Temple and Lehmann bounds for a sum of two powers in the g wave

In the continuum in three dimensions, H = −∇² + V(r) (ħ = 1, mass ½), with V(r) = r^(5/2) + 4r. Bound the lowest level E with ℓ = 4, using N-term polynomials in r times r⁵ e^(−3r) or in r² times r⁵ e^(−0.8r²) as reduced radial functions. Errors are relative to the kinetic energy.

Bounds are rounded outwards (lower ones down, upper ones up), and Temple's parameter ρ is rounded down. Errors and the gap come from the printed numbers.

Temple's bound, E ≥ ⟨H⟩ − σ²/(ρ − ⟨H⟩) with σ² = ⟨H²⟩ − ⟨H⟩², follows from (H − E)(H − ρ) ≥ 0. It needs a ρ above ⟨H⟩ and no higher than the rest of this sector's spectrum. Interval arithmetic shows V ≥ 2.9929r². That harmonic potential, a constant plus b²r² with b = 1.73, adds b(4n + 11) to that constant for n nodes. It therefore has its second level at 1.73·15 ≈ 25.950, so take ρ = 25.95. For reference, node counting gives 20.83972884 < E < 20.83972885, with a kinetic energy near 9.22. The tables give the N-term Ritz upper bound, that state's variance and Temple bound, and Lehmann's lower bound. Brackets give errors from the middle of the node count's interval.

For u = r⁵ e^(−3r), Hu/u = 30/r − 9 + 4r + r^(5/2). ⟨1/r⟩ = 3/5 = 0.6, ⟨r⟩ = 11/6 ≈ 1.833333 and ⟨r^(5/2)⟩ ≈ 5.345553, so ⟨H⟩ ≈ 21.67889. The square is 900/r² − 540/r + 321 − 72r + 60r^(3/2) + 16r² − 18r^(5/2) + 8r^(7/2) + r⁵, so ⟨H²⟩ ≈ 360.0000 − 324.0000 + 321.0000 − 132.0000 + 153.9519 + 58.6667 − 96.2199 + 96.2199 + 46.3426 ≈ 483.961 and σ² ≈ 13.987. Temple subtracts 13.987/4.2711 ≈ 3.275.
With u normalized and ru added, the matrices of 1, H and H² are S ≈ [[1, 1.83333], [1.83333, 3.66667]], H ≈ [[21.6789, 40.1942], [40.1942, 83.8442]] and G ≈ [[483.961, 910.376], [910.376, 2013.65]]. From the unrounded entries, Ritz's equation is λ² − 52.2160λ + 661.349 ≈ 0. Lehmann's bound, the best Temple bound in the span, is the root below ρ of det(G − ρH − λ(H − ρS)), here λ² − 60.9576λ + 784.788 ≈ 0.
N | Ritz | its σ² | its Temple bound | Lehmann
1 | 21.68 (9.1%) | 14.0 | 18.40 (26%) | 18.40 (26%)
2 | 21.61 (8.4%) | 13.8 | 18.43 (26%) | 18.47 (26%)
3 | 21.06 (2.4%) | 5.233 | 19.98 (9.3%) | 20.30 (5.9%)
4 | 20.900 (0.65%) | 2.26 | 20.45 (4.2%) | 20.61 (2.5%)
6 | 20.851 (0.12%) | 0.606 | 20.73 (1.2%) | 20.783 (0.62%)
8 | 20.8433 (0.039%) | 0.248 | 20.794 (0.50%) | 20.814 (0.28%)
At N = 8 (0.1 s), the Ritz state's innermost 1% of probability carries 34% of σ², and its outermost 1% carries 52%.

For u = r⁵ e^(−0.8r²), Hu/u = 17.6 + 4r − 2.56r² + r^(5/2). ⟨r⟩ = 64√10/(63√π) ≈ 1.8124435, ⟨r²⟩ = 55/16 = 3.4375 and ⟨r^(5/2)⟩ ≈ 4.8095205, so ⟨H⟩ ≈ 20.859295. The square is 309.76 + 140.8r − 74.112r² + 35.2r^(5/2) − 20.48r³ + 8r^(7/2) + 6.5536r⁴ − 5.12r^(9/2) + r⁵, so ⟨H²⟩ ≈ 309.76000 + 255.19205 − 254.76000 + 169.29512 − 139.19566 + 77.57977 + 91.52000 − 103.88564 + 29.73540 ≈ 435.24104 and σ² ≈ 0.1309. Temple subtracts 0.1309/5.091 ≈ 0.02571.
Adding r²u gives S ≈ [[1, 3.4375], [3.4375, 13.9648]], H ≈ [[20.8593, 72.2268], [72.2268, 309.175]] and G ≈ [[435.241, 1521.4], [1521.4, 6943.25]]. From the unrounded entries, Ritz's equation is λ² − 48.3666088λ + 573.655859 ≈ 0. Lehmann's is λ² − 48.5705542λ + 577.896899 ≈ 0.
N | Ritz | its σ² | its Temple bound | Lehmann
1 | 20.8593 (0.21%) | 0.131 | 20.8335 (0.068%) | 20.8335 (0.068%)
2 | 20.84020 (0.0051%) | 0.00699 | 20.83883 (0.0097%) | 20.83886 (0.0094%)
3 | 20.8398643 (0.0015%) | 0.002885 | 20.83929 (0.0048%) | 20.83930 (0.0047%)
4 | 20.839765 (0.00039%) | 0.000991 | 20.83957 (0.0017%) | 20.83957 (0.0017%)
6 | 20.8397320 (0.000034%) | 0.000133 | 20.839705 (0.00026%) | 20.839706 (0.00025%)
8 | 20.83972933 (5.3×10⁻⁶%) | 0.0000277 | 20.8397239 (0.000054%) | 20.8397239 (0.000054%)
At N = 8 (0.2 s), the Ritz state's innermost 1% of probability carries 47% of σ², and its outermost 1% carries 19%. The node count's ρ = 27.47 would take Lehmann's bound to 20.8397251 (0.000041%).

With ρ = 25.95, the tables give at best 20.8397239 ≤ E ≤ 20.83972933, a gap of 0.000059%.